Raising a lower bound with cutting planes, one fixed square at a time: one Si–C σ bond and one unpaired electron of the radical [CH2][SiH3] with its C–Si bond stretched to 2.45 Å

The radical CH₅Si (SMILES [CH2][SiH3]), with its C–Si bond stretched from 1.84 to 2.45 Å. We keep 3 electrons in 3 atom-centred combinations of ROHF/6-31G orbitals of the doublet, and freeze the other 22. They are 1 = sp(C→Si), 2 = sp(Si→C), 3 = p(C).

Let a_p and b_p remove an up and a down electron from orbital p, and E_pq = a_p†a_q + b_p†b_q. Then H = Σ h_pq E_pq + ½ Σ (pq|rs) (E_pq E_rs − δ_qr E_ps) is defined by these rounded integrals, with h_pq = h_qp and (pq|rs) = (qp|rs) = (rs|pq). Any others are set to zero. That can drop small repulsion integrals, apart from their mean field, which we add to h. With that and the rounding, this H is only a model of the active space. Energies are in millihartree.
h11 = −1352, h22 = −879, h33 = −1154, h12 = −181, h13 = −2
(11|11) = 679, (11|22) = 312, (11|33) = 524, (22|22) = 426, (22|33) = 252, (33|33) = 544
(12|12) = 10, (13|13) = 54, (23|23) = 4
(11|12) = 6, (22|12) = 13
(13|23) = 6

E₀ is the lowest energy of this finite-basis H for 3 electrons with total spin 1/2. ⟨H⟩ is linear in the moments γ_pq = ⟨E_pq⟩ and Γ(pq|rs) = ⟨E_pq E_rs⟩ − δ_qr γ_ps, the spin-free one- and two-electron reduced density matrices (RDMs). As H is real, we can take the state to be real, with γ_pq = γ_qp and Γ(pq|rs) = Γ(rs|pq) = Γ(qp|sr). Minimizing ⟨H⟩ over all values of the moments that meet a chosen set of necessary conditions is a semidefinite program, and gives a lower bound (the variational 2-RDM method, or bootstrap).

Our operators are the excitations E_pq, the triplet excitations M_pq = √6 b_p†a_q, the singlet pairs S_pq = b_q a_p + b_p a_q, the triplet pairs T_pq = √6 a_q a_p, the hole pairs S† and T†, and c_p = √2 a_p and c†. The square roots only clear fractions. Averaging a state over all directions of its spin leaves γ and Γ unchanged, so we always do so, for trial states too. Then γ and Γ determine the averages of our operators' products. Normal ordering gives
⟨E_pq†E_rs⟩ = δ_pr γ_qs + Γ(qp|rs)
⟨M_pq†M_rs⟩ = 3δ_pr γ_qs − Γ(qp|rs) − 2Γ(qs|rp)
⟨S_pq†S_rs⟩ = Γ(pr|qs) + Γ(ps|qr)
⟨T_pq†T_rs⟩ = Γ(pr|qs) − Γ(ps|qr)
⟨c_p†c_q⟩ = γ_pq
For holes, replace γ_pq by 2δ_pq − γ_pq, and add 2δ_pq w_rs + 2δ_rs w_pq − δ_ps w_rq − δ_rq w_ps to each Γ(pq|rs), where w = δ − γ.

The N-representability conditions that we impose are:
- Sum rules, two for the number of electrons and one for the total spin: R = Σ γ_pp − 3, R_pq = Σ_r Γ(pq|rr) − 2γ_pq and V = Σ Γ(pq|qp) are zero.
- Box bounds: 0 ≤ γ_pp ≤ 2, 0 ≤ Γ(pp|qq) ≤ 4, and any other γ is within ±1 and Γ within ±2.
- ⟨A†A⟩ ≥ 0 for each single operator A above.
- The square O†O has ⟨O†O⟩ ≥ 0 for every real combination O of the operators in a chosen basis, so that their moment matrix ⟨A†B⟩ is positive semidefinite. It has a block for each type of operator, and the constant 1 counts as type E. Complete blocks give the P (S, T), Q (S†, T†) and G (E, M) conditions.

This H is small enough to diagonalize, so we do that first. To make a trial state, we take the main kets of the exact lowest state, and optimize and round their amplitudes. This trial state, which we don't normalize, gives an upper bound. In its kets, pq creates the singlet pair a_p†b_q† + a_q†b_p†, pp creates a_p†b_p†, and a lone p creates a_p†.
ψ = 50|12 3⟩ + 41|11 3⟩ + 26|22 3⟩ + 7|13 2⟩
Its energy is U ≈ −2577.127, and its correlation energy, counted from the determinant of its most occupied natural orbitals, is 23. The orbitals hold 1.15, 0.85 and 1.00 electrons. By the gap we mean U minus the lower bound, and by a gain or loss a rise or fall of the lower bound. We also solve with complete blocks beforehand, and use that bound and E₀ to judge our progress and decide when to stop.

We start with the operators that act on a single orbital:
Complete blocks: c, c†
Block E: 1, E11, E22, E33
Block M: M11, M22, M33
Block S: S11, S22, S33
Block S†: S11†, S22†, S33†
The bound is then −2785.0.

Instead of enlarging the basis, we now add cutting planes: single conditions ⟨O†O⟩ ≥ 0, in which O has up to 4 terms with fixed coefficients. The most violated cut on a few operators is the lowest eigenvector of their moment matrix at the minimizer. We also try 1 − θ times that matrix plus θ times the trial state's, which favours an O that nearly annihilates ψ. The eigenvectors are scaled and rounded to integers.

If the square averages to −v at the minimizer and to s in ψ, then moving the minimizer a fraction v/(v + s) of the way to ψ satisfies the cut. So its gain has the ceiling gap × v/(v + s). At each step we search all the operators, in the basis or not, for small sets that give a violated cut, and shortlist up to ten by cheap estimates that use ψ. We make their cuts for θ = 0, 0.5, 0.8 and 0.95, and discard any that the minimizer satisfies. We try the rest by solving again, and keep the best. Those that we show or work through are picked afterwards: the winner, and a random sample that favours cuts from the same set. Choices are made before rounding, and ties or very near ties are broken arbitrarily. Gains, losses and computed bounds follow from the rounded gaps, so a very small gain or loss shows as zero. Moments, matrix entries, weights and other diagnostics are each rounded from unrounded values, so they can disagree in the last digits, or show as zero when small. Numbers are computed in floating point unless they are called proved. Proved bounds are rounded outwards, and the windows between them come from the printed numbers, as do percentages. By the minimizer we mean the optimal moments, taken near their analytic centre if they aren't unique.

The dual solution is a certificate: it writes ⟨H⟩ as the bound plus nonnegative terms, such as weighted squares. A term's slack is its value in ψ, so the slacks add up to the gap and show where the bound, or ψ, falls short. In a tight certificate, an operator's square can therefore have a large weight only if the operator nearly annihilates ψ. A certificate's split into squares isn't unique, so squares that we quote in different places can come from different splits.

Step 1. The gap is 207.9. We try 15 cuts, and show 8.
The minimizer has Γ(13|23) = −2 (0.00 in ψ; coefficient 12 in ⟨H⟩, counting every term with this moment). For A = S12 and B = S33,
⟨A†A⟩ = Γ(11|22) + Γ(12|21) = 1
⟨A†B⟩ = 2Γ(13|23) = −4, ⟨B†B⟩ = 2Γ(33|33) = 0
In ψ, these entries are 1.28; 0, 0.
θ | O | ⟨O†O⟩ | in ψ | ceiling | gain
0 | A + B | −7.0 | 1.3 | 175 | 21.0
0.8 | 2B + A | −15 | 1.3 | 191 | 22.5
0.95 | 5B + A | −39 | 1.3 | 201 | 23.4
0.5 | 2 M21 + M11 − M22 | −48 | 0.2 | 207 | 28.0
0.5 | 2 S11 − 2 S12 − S22 − S33 | −60 | 0.8 | 205 | 35.0
0.95 | S12† + S22† | −11 | <0.1 | 208 | 38.5
0 | S12† + S22† + S33† | −19 | <0.1 | 208 | 58.5
0.8 | 3 T23 − 2 T13 | −40 | 1.2 | 202 | 37.0
We keep the square of S12† + S22† + S33†. The operator S22† + 1.2 S12† puts an electron into the bonding combination of sp(Si→C) and sp(C→Si), φ2 + 1.2φ1 (where φ_p is orbital p), which already holds 1.93 electrons. So its square averages to only 0.13 in ψ, against 1.0 for S22† alone.

Step 2. The gap is 149.4. We try 14 cuts, and show 7.
Slack in each block or other part of the certificate, leaving out any that rounds to zero: box bounds 43, single operators 39, E 9, M 1, S 8, S† 25, c 12, c† 12.
The minimizer has Γ(13|32) = −2 (−0.44 in ψ; coefficient 12 in ⟨H⟩) and Γ(12|33) = 2 (0.92 in ψ; coefficient 0 in ⟨H⟩). For A = T13 and B = T23,
⟨A†A⟩ = Γ(11|33) − Γ(13|31) = 2
⟨A†B⟩ = Γ(12|33) − Γ(13|32) = 4, ⟨B†B⟩ = Γ(22|33) − Γ(23|32) = 0
In ψ, these entries are 1.86; 1.36, 1.12.
θ | O | ⟨O†O⟩ | in ψ | ceiling | gain
0 | A − B | −6.0 | 0.26 | 143 | 32.5
0.8 | 3B − 2A | −40 | 1.2 | 145 | 33.5
0.95 | 5 E33 − 3 E12 − 3 E22 | −70 | 1.0 | 147 | 10.3
0 | E12 − E33 | −2.0 | 0.64 | 113 | 8.5
0.8 | 2 E13 + E23 | −6.0 | 0.15 | 146 | 18.0
0 | E21 − E33 | −2.0 | 0.93 | 102 | 8.5
0.5 | M21 − M22 | −10 | 0.1 | 148 | 3.2
We keep the square of 3 T23 − 2 T13. The operator T13 − 1.2 T23 takes an electron from the antibonding combination of sp(C→Si) and sp(Si→C), φ1 − 1.2φ2, which holds only 0.07 electrons. So its square averages to only 0.21 in ψ, against 1.9 for T13 alone.

Step 3. The gap is 115.9. We try 14 cuts, and show 6.
Terms with most slack, taking at most one from each block: the square of S11† + 0.85 S22† + 0.43 S33† with weight 10 has 22; the square of c1 − c2 + … with weight 81 has 13.
The minimizer has Γ(12|22) = −1.50 (0.36 in ψ; coefficient 26 in ⟨H⟩). For A = M21 and B = M22,
⟨A†A⟩ = 3γ11 − 2Γ(11|22) − Γ(12|21) = 0
⟨A†B⟩ = 3γ12 − 3Γ(12|22) = 7.5, ⟨B†B⟩ = 3γ22 − 3Γ(22|22) = 3
In ψ, these entries are 1.51; 1.69, 1.95.
θ | O | ⟨O†O⟩ | in ψ | ceiling | gain
0 | A − B | −12 | 0.1 | 115 | 4.0
0.95 | 5A − 4B | −252 | 1.4 | 115 | 4.2
0.5 | 2 M21 − 2 M22 + M12 | −66 | 1.5 | 113 | 3.7
0.5 | S11 − S12 + S33 | −13 | <0.1 | 116 | 3.0
0 | S12† + S22† | −8.0 | 0.02 | 116 | 4.0
0.8 | S12† + S22† − S33† | −16 | <0.1 | 116 | 4.0
We keep the square of 5 M21 − 4 M22. The operator M22 − 0.9 M21 takes an electron from the antibonding combination of sp(Si→C) and sp(C→Si), φ2 − 0.9φ1, which holds only 0.07 electrons. So its square averages to only 0.13 in ψ, against 2.0 for M22 alone.

Step 4. The gap is 111.7. We try 13 cuts, and show 6.
The minimizer has Γ(11|22) = 1 (0.65 in ψ) and Γ(12|22) = 0.60 (0.36 in ψ; coefficient 26 in ⟨H⟩). For A = E22, B = E11 and C = E21,
⟨A†A⟩ = γ22 + Γ(22|22) = 1
⟨A†B⟩ = Γ(11|22) = 1, ⟨B†B⟩ = γ11 + Γ(11|11) = 1
⟨A†C⟩ = γ12 + Γ(12|22) = 1.60, ⟨B†C⟩ = Γ(11|12) = 0.51, ⟨C†C⟩ = γ11 + Γ(12|21) = 2
In ψ, these entries are 1.05; 0.65, 1.65; 1.28, 0.56, 1.78.
θ | O | ⟨O†O⟩ | in ψ | ceiling | gain
0 | 2A − B − C | −2.4 | 1.0 | 79 | 0.0
0.5 | 3A − 2C − B | −5.2 | 1.2 | 91 | 0.0
0.8 | 6A − 4C − B | −16 | 3.2 | 93 | 12.4
0.8 | 3 M11 − 3 M12 + 2 M21 | −18 | 0.9 | 106 | 0.0
0.5 | 3 M12 + 2 M22 − M21 | −14 | 0.9 | 105 | 5.4
0 | 2 S22 − S12 | −2.8 | 0.02 | 111 | 62.7
We keep the square of 2 S22 − S12. The operator S12 − 1.2 S22 takes an electron from the antibonding combination of sp(C→Si) and sp(Si→C), φ1 − 1.2φ2, which holds only 0.07 electrons. So its square averages to only 0.14 in ψ, against 1.3 for S12 alone.

Step 5. The gap is 49.0. We try 10 cuts, and show 5.
Terms with most slack: the square of S11† + 0.75 S22† + 0.3 S33† with weight 4.5 has 9; the square of T23 with weight 6.9 has 8; the square of c1† + 0.91 c2† + … with weight 56 has 7.
The minimizer has Γ(23|32) = 0.82 (−0.27 in ψ; coefficient 4 in ⟨H⟩) and Γ(13|32) = 0.20 (−0.44 in ψ; coefficient 12 in ⟨H⟩). For A = T23† and B = T13†,
⟨A†A⟩ = 6 − 3γ22 − 3γ33 + Γ(22|33) − Γ(23|32) = 0.46
⟨A†B⟩ = −3γ12 + Γ(12|33) − Γ(13|32) = −2.21, ⟨B†B⟩ = 6 − 3γ11 − 3γ33 + Γ(11|33) − Γ(13|31) = 1.65
In ψ, these entries are 1.57; −1.41, 1.41.
θ | O | ⟨O†O⟩ | in ψ | ceiling | gain
0 | 3A + 2B | −16 | 2.9 | 41 | 9.2
0.5 | B + A | −2.3 | 0.16 | 46 | 10.9
0.5 | E12 − 1 | −0.14 | 0.64 | 8.8 | 1.1
0.5 | S12† + S22† | −1.9 | 0.02 | 48 | 9.7
0 | 3 T23 − T13 | −1.7 | 3.8 | 15.1 | 3.0
We keep the square of T13† + T23†. The operator T23† + 1.2 T13† puts an electron into the bonding combination of sp(Si→C) and sp(C→Si), φ2 + 1.2φ1, which already holds 1.93 electrons. So its square averages to only 0.22 in ψ, against 1.6 for T23† alone.

Step 6. The gap is 38.1. We try 15 cuts, and show 5.
The minimizer has Γ(11|22) = 1.24 (0.65 in ψ) and Γ(12|12) = −0.04 (0.32 in ψ; coefficient 10 in ⟨H⟩). For A = M11, B = M12 and C = M21,
⟨A†A⟩ = 3γ11 − 3Γ(11|11) = 1.945
⟨A†B⟩ = 3γ12 − 3Γ(11|12) = 0.65, ⟨B†B⟩ = 3γ22 − 2Γ(11|22) − Γ(12|21) = 0.12
⟨A†C⟩ = −3Γ(11|12) = −1.886, ⟨B†C⟩ = −3Γ(12|12) = 0.11, ⟨C†C⟩ = 3γ11 − 2Γ(11|22) − Γ(12|21) = 0.97
In ψ, these entries are 1.95; 1.074, 0.62; −1.69, −0.95, 1.51.
θ | O | ⟨O†O⟩ | in ψ | ceiling | gain
0 | A − B + C | −2.3 | 0.45 | 32 | 10.9
0.5 | 2A + 2C − B | −6.3 | 0.44 | 36 | 0.0
0.95 | 3A + 3C − B | −12 | 0.6 | 36 | 0.0
0 | 5 M21 − 3 M22 | −2.3 | 4.6 | 12.7 | 1.1
0.5 | 5 S22 − 2 S12 | −1.0 | 0.81 | 21.0 | 0.5
We keep the square of M11 − M12 + M21. To see why M21 and M11 go together, note that M21|11 3⟩ = −M11|12 3⟩. These kets have amplitudes 41 and 50 in ψ, so they cancel in M21 + 0.82 M11. Its square averages to 0.051 in ψ, against 1.5 for M21 alone.

Step 7. The gap is 27.22. We try 15 cuts, and show 7.
Terms with most slack: the square of S13† with weight 34 has 10; the square of T23 − 0.67 T13 with weight 29 has 3.9.
The minimizer has Γ(12|22) = 0.42 (0.36 in ψ; coefficient 26 in ⟨H⟩). For A = S22 and B = S12,
⟨A†A⟩ = 2Γ(22|22) = 0.5233
⟨A†B⟩ = 2Γ(12|22) = 0.8453, ⟨B†B⟩ = Γ(11|22) + Γ(12|21) = 1.288
In ψ, these entries are 0.400296; 0.715914, 1.28038.
θ | O | ⟨O†O⟩ | in ψ | ceiling | gain
0 | 3A − 2B | −0.28 | 0.13 | 18.6 | 0.10
0.5 | 5A − 3B | −0.68 | 0.053 | 25.3 | 0.22
0.8 | 7A − 4B | −1.1 | 0.01 | 27.0 | 0.29
0.95 | 16A − 9B | −5.2 | <0.01 | 27.2 | 0.31
0.8 | 6 S22† + 5 S12† | −12 | 0.1 | 27.0 | 0.20
0.95 | 4 T23 − 3 T13 | −0.37 | 2.0 | 4.2 | 0.20
0 | 3 T12† − 2 T13† − 2 T23† | −10 | 0.9 | 25.0 | 0.00
We keep the square of 16 S22 − 9 S12. Note that S22|22 3⟩ = S12|12 3⟩. These kets have amplitudes 26 and 50 in ψ, so they cancel in S22 − 0.52 S12. Its square averages to 0.0020 in ψ, against 0.40 for S22 alone.

Step 8. The gap is 26.91. We try 13 cuts, and show 7.
Slack by part: single operators 10.9, cuts 10.2, S 2.2, S† 0.5, c 0.7, c† 2.4.
The minimizer has γ22 = 0.91 (0.85 in ψ). For A = S22† and B = S12†,
⟨A†A⟩ = 4 − 4γ22 + 2Γ(22|22) = 0.70
⟨A†B⟩ = −2γ12 + 2Γ(12|22) = −1.223, ⟨B†B⟩ = 2 − γ11 − γ22 + Γ(11|22) + Γ(12|21) = 1.16
In ψ, these entries are 0.9954; −1.1289, 1.2804.
θ | O | ⟨O†O⟩ | in ψ | ceiling | gain
0 | 4A + 3B | −7.7 | 0.36 | 25.7 | 2.38
0.5 | 5A + 4B | −13 | 0.2 | 26.5 | 2.37
0.8 | 6A + 5B | −19 | 0.1 | 26.8 | 2.30
0.95 | 7A + 6B | −27 | <0.1 | 26.9 | 2.25
0.95 | 7 M21 − 6 M22 | −0.020 | 2.3 | 0.23 | 0.00
0.5 | 4 T23 − 3 T13 | −0.32 | 2.0 | 3.7 | 0.38
0.8 | 2 T12† − T13† − T23† | −3.8 | 0.25 | 25.2 | 0.00
We keep the square of 4 S22† + 3 S12†. Note that S22†|11 3⟩ = −S12†|12 3⟩. These kets have amplitudes 41 and 50 in ψ, so they cancel in S22† + 0.82 S12†. Its square averages to 0.005 in ψ, against 1.0 for S22† alone.

Step 9. The gap is 24.53. We try 15 cuts, and show 6.
The minimizer has Γ(12|22) = 0.44 (0.36 in ψ; coefficient 26 in ⟨H⟩) and Γ(11|22) = 0.72 (0.65 in ψ). For A = M12 and B = M22,
⟨A†A⟩ = 3γ22 − 2Γ(11|22) − Γ(12|21) = 0.757
⟨A†B⟩ = −3Γ(12|22) = −1.317, ⟨B†B⟩ = 3γ22 − 3Γ(22|22) = 1.987
In ψ, these entries are 0.6222; −1.0739, 1.953.
θ | O | ⟨O†O⟩ | in ψ | ceiling | gain
0 | 3A + 2B | −1.0 | 0.53 | 16.0 | 1.19
0.5 | 5A + 3B | −2.7 | 0.92 | 18.3 | 1.73
0.95 | 7A + 4B | −4.9 | 1.6 | 18.5 | 1.89
0.5 | 5 S22 − 3 S12 | −0.17 | 0.053 | 18.7 | 0.47
0.8 | 2 T12† − T13† − T23† | −3.2 | 0.25 | 22.8 | 0.00
0.5 | 7 T23† + 6 T13† | −2.8 | 9.4 | 5.6 | 0.70
We keep the square of 7 M12 + 4 M22. Note that M12|22 3⟩ = −M22|12 3⟩. These kets have amplitudes 26 and 50 in ψ, so they cancel in M12 + 0.52 M22. Its square averages to 0.034 in ψ, against 0.62 for M12 alone.

Step 10. The gap is 22.64. We try 11 cuts, and show 6.
The minimizer has γ12 = 0.946 (0.922 in ψ; coefficient −362 in ⟨H⟩). For A = S22† and B = S12†,
⟨A†A⟩ = 4 − 4γ22 + 2Γ(22|22) = 1.082
⟨A†B⟩ = −2γ12 + 2Γ(12|22) = −1.190, ⟨B†B⟩ = 2 − γ11 − γ22 + Γ(11|22) + Γ(12|21) = 1.250
In ψ, these entries are 0.9954; −1.1289, 1.2804.
θ | O | ⟨O†O⟩ | in ψ | ceiling | gain
0 | 9A + 8B | −3.7 | 0.01 | 22.6 | 0.61
0.5 | 8A + 7B | −2.8 | <0.01 | 22.6 | 0.67
0.5 | 4 E13 − 1 | −1.1 | 5.7 | 3.7 | 0.54
0 | 4 E13 + E31 | −0.15 | 5.1 | 0.65 | 0.29
0.5 | 8 M21 − 7 M22 | −1.9 | 3.0 | 8.8 | 0.32
0.8 | 2 T12† − T13† − T23† | −2.9 | 0.25 | 20.8 | 0.00
We keep the square of 8 S22† + 7 S12†.

Step 11. The gap is 21.97. We try 15 cuts, and show 3.
The minimizer has Γ(13|31) = −1.00 (−0.71 in ψ; coefficient 54 in ⟨H⟩). For A = E13 and B = E31,
⟨A†A⟩ = γ33 + Γ(13|31) = 0.002
⟨A†B⟩ = Γ(13|13) = −0.06, ⟨B†B⟩ = γ11 + Γ(13|31) = 0.08
In ψ, these entries are 0.29; 0, 0.44.
θ | O | ⟨O†O⟩ | in ψ | ceiling | gain
0 | 2A + B | −0.15 | 1.6 | 1.88 | 0.85
0.5 | 5 M12 + 3 M22 | −0.21 | 0.92 | 4.1 | 0.40
0.8 | 12 S22 − 7 S12 | −0.72 | 0.11 | 19.1 | 0.04
We keep the square of 2 E13 + E31.

Steps 12 to 15, showing only what we keep:
step | gap | θ | O | ⟨O†O⟩ | in ψ | ceiling | gain
12 | 21.12 | 0 | 4 E13 − 1 | −1.2 | 5.7 | 3.7 | 0.42
13 | 20.70 | 0.5 | 5 M12 + 3 M22 | −0.31 | 0.92 | 5.2 | 0.68
14 | 20.02 | 0 | 3 M22 + 2 M12 − 2 M21 + M33 | −4.7 | 1.6 | 14.9 | 8.40
15 | 11.62 | 0 | 5 S22† + 4 S12† | −0.13 | 0.21 | 4.4 | 0.25

With 15 cuts, the bound is −2588.50 and the gap is 11.37. We stop here, because our limited search finds no candidate that gains much, though a wider one might. These are the cuts' weights in the final certificate, and what each is now worth:
step | gain when added | weight now | loss if removed now
1 | 58.5 | 3.0 | 24.7
2 | 33.5 | 1.0 | 31.2
3 | 4.2 | 0 | 0.00
4 | 62.7 | 0 | 0.00
5 | 10.9 | 0 | 0.00
6 | 10.9 | 0 | 0.00
7 | 0.31 | 0.27 | 1.71
8 | 2.38 | 0 | 0.00
9 | 1.89 | 0.14 | 0.03
10 | 0.67 | 0.091 | 0.05
11 | 0.85 | 0 | 0.00
12 | 0.42 | 0 | 0.00
13 | 0.68 | 0 | 0.00
14 | 8.40 | 3.7 | 8.56
15 | 0.25 | 2.0 | 0.25
Putting the cuts' terms into the basis instead (10 more operators), so that the solver can choose the coefficients, leaves a gap of 2.156.

Completing every block, which gives all of P, Q and G, would leave a gap of 1.227. Adding the T1 and T2 conditions as well, ⟨O†O + OO†⟩ ≥ 0 for every cubic O, would leave 0.043.

For a proof in whole numbers, we take the conditions that we chose, and leave out operators or split blocks wherever that loses little. We then search for whole numbers near their sum-of-squares certificate for 100⟨H⟩, by lattice reduction and simulated annealing, having found nothing good enough for 2⟨H⟩, 4⟨H⟩, 10⟨H⟩, 20⟨H⟩ or 40⟨H⟩. Each Gram matrix Z below is given by its lower triangle. It is positive semidefinite, since in Gaussian elimination no pivot is negative, and a zero pivot has only zeros beside it, and so Σ Z_AB ⟨A†B⟩ ≥ 0.

M11: 1868
M22: 1813 1760
Pivots: 1868, 0.38

S22: 867
S33: 768 705
S11: −385 −337 172
Pivots: 867, 25, 0.38

S11†: 2802
S33†: 1687 1025
S22†: −1615 −970 932
Pivots: 2802, 9.3, 0.57

c2: 305
c1: −282 261
c3: 94 −87 29
Pivots: 305, 0.27, 0

c1†: 461
c2†: 384 320
c3†: 113 94 28
Pivots: 461, 0.14, 0.19

Single squares, with |O|² = O†O: 12|7 M12 + 4 M22|² + 375|3 M22 + 2 M12 − 2 M21 + M33|² + 27|16 S22 − 9 S12|² + 302|S12† + S22† + S33†|² + 222|5 S22† + 4 S12†|² + 100|3 T23 − 2 T13|²
Sum rules: −68630 R + 30706 R11 + 1200 R12 + 5255 R22 + 21294 R33 + 2900 V
Subtract the averages of all these from 100⟨H⟩. For example, these coefficients of 100⟨H⟩ split as follows:
γ12: −36200 = −32468 (single squares) − 564 (c) − 768 (c†) − 2400 (sum rules)
Γ(11|12): 1200 = 1200 (sum rules)
Γ(12|12): 1000 = 9000 (single squares) − 1540 (S) − 6460 (S†)
Γ(12|21): 1000 = −7252 (M) + 2453 (single squares) + 5800 (sum rules) − 1 (remainder)
Γ(12|22): 2600 = 1400 (single squares) + 1200 (sum rules)
Γ(13|31): 5400 = −400 (single squares) + 5800 (sum rules)
Γ(13|32): 1200 = 1200 (single squares)
Γ(23|32): 400 = −5400 (single squares) + 5800 (sum rules)
The remainder is −258868 − Γ(12|21) − 8Γ(13|23) + Γ(22|33) + 67Γ(33|33), which by the box bounds is at least −258886.
So E₀ ≥ −258886/100. The computed bound was −2588.50, so this shorter proof gives up 0.36.

With the trial state, we have proved −2588.86 ≤ E₀ ≤ −2577.12, a window of 11.74, or 51% of ψ's correlation energy. Our earlier diagonalization gave E₀ ≈ −2577.17, so the lower bound is off by 11.69 and the upper by 0.05.